Ground state of 13 particles with the inverse-cube repulsion 1/r³ in a hard-walled ball

13 identical classical particles are confined to the ball ρ ≤ 1 in 3 dimensions. Each of the 78 pairs adds v = 1/r³, with r the straight-line distance. Enclose the lowest energy E₀ over all configurations.

Bounds are rounded outwards (lower ones down, upper ones up). Gaps come from the printed bounds, and shares of the gap are rounded so that they add up.

The tangent in r² at r = 1.47 gives v ≥ 0.78702 − 0.21853r² (rounded outwards). All points lie in a ball of squared radius 1, so Σ_pairs r² ≤ 169, and E₀ ≥ 24.4.

The best of 600 numerical descents (point group C2v), with its particles grouped by ρ, and with distances and energies from the unrounded positions:
particles | ρ | nearest r | Σv within
13 | 1 | 0.88 to 1 | 41.40
The total, verified and rounded up, gives E₀ ≤ 41.40.

Let K(x, x′) = Σ_m K_m(ρ, ρ′) P_m(cos γ), with Legendre polynomials of the angle γ at the centre. If each K_m is a positive semidefinite form in a few functions of ρ, then Σ_ij K, with i = j included, is a sum of squares. Subtracting it and sharing the one-body terms among the pairs gives E₀ ≥ 78 min [v − 2K(x, x′) + W(x) + W(x′)] with W = −K(x, x)/12. With functions adapted to the trial configuration above, a semidefinite program picks K at sampled positions, and the minimum is then bounded rigorously on small cells that cover all positions. Its dual, the relaxed optimum, is a pair distribution that no configuration need have. The table gives its (uncertified) particle count and mean ρ. Gaps are relative to 13a|v′(a)| = 49.6, with a = 0.923 the median nearest distance.
functions for m = 0, 1, … | relaxed optimum | lower bound | gap | seconds
2 1 1 | 13 at 1 | 32.17 | 19% | 4.6
3 2 1 1 1 | 13 at 1 | 40.40 | 2.0% | 4.4
4 2 2 2 1 1 | 13 at 1 | 40.73 | 1.4% | 4.5
5 3 3 2 2 1 1 1 | 13 at 1 | 40.73 | 1.4% | 4.9
5 3 3 2 2 2 2 1 1 0 1 0 1 | 13 at 1 | 40.76 | 1.3% | 5.3

A harmonic costs nothing on a thin shell where its own sum vanishes. On the trial's largest row, the unrounded angles give Σ_ij P_m(cos γ) = 0.003, 0.02, 0.23, 0.09, 3.27, 43.89, 20.75, 5.26, 0.73, 11.11, 11.11, 23.25 for m = 1 to 12. Of the best kernel's gap of 0.64 (with shares from unrounded values), 39% is the trial's Σ_ij K, led by m = 5 (19%) and m = 3 (14%). Passing from sampled positions to whole cells loses 1%, and the rest is pairs above the minimum.

In all, 40.76 ≤ E₀ ≤ 41.40, a gap of 1.3% against the tangent's 34%.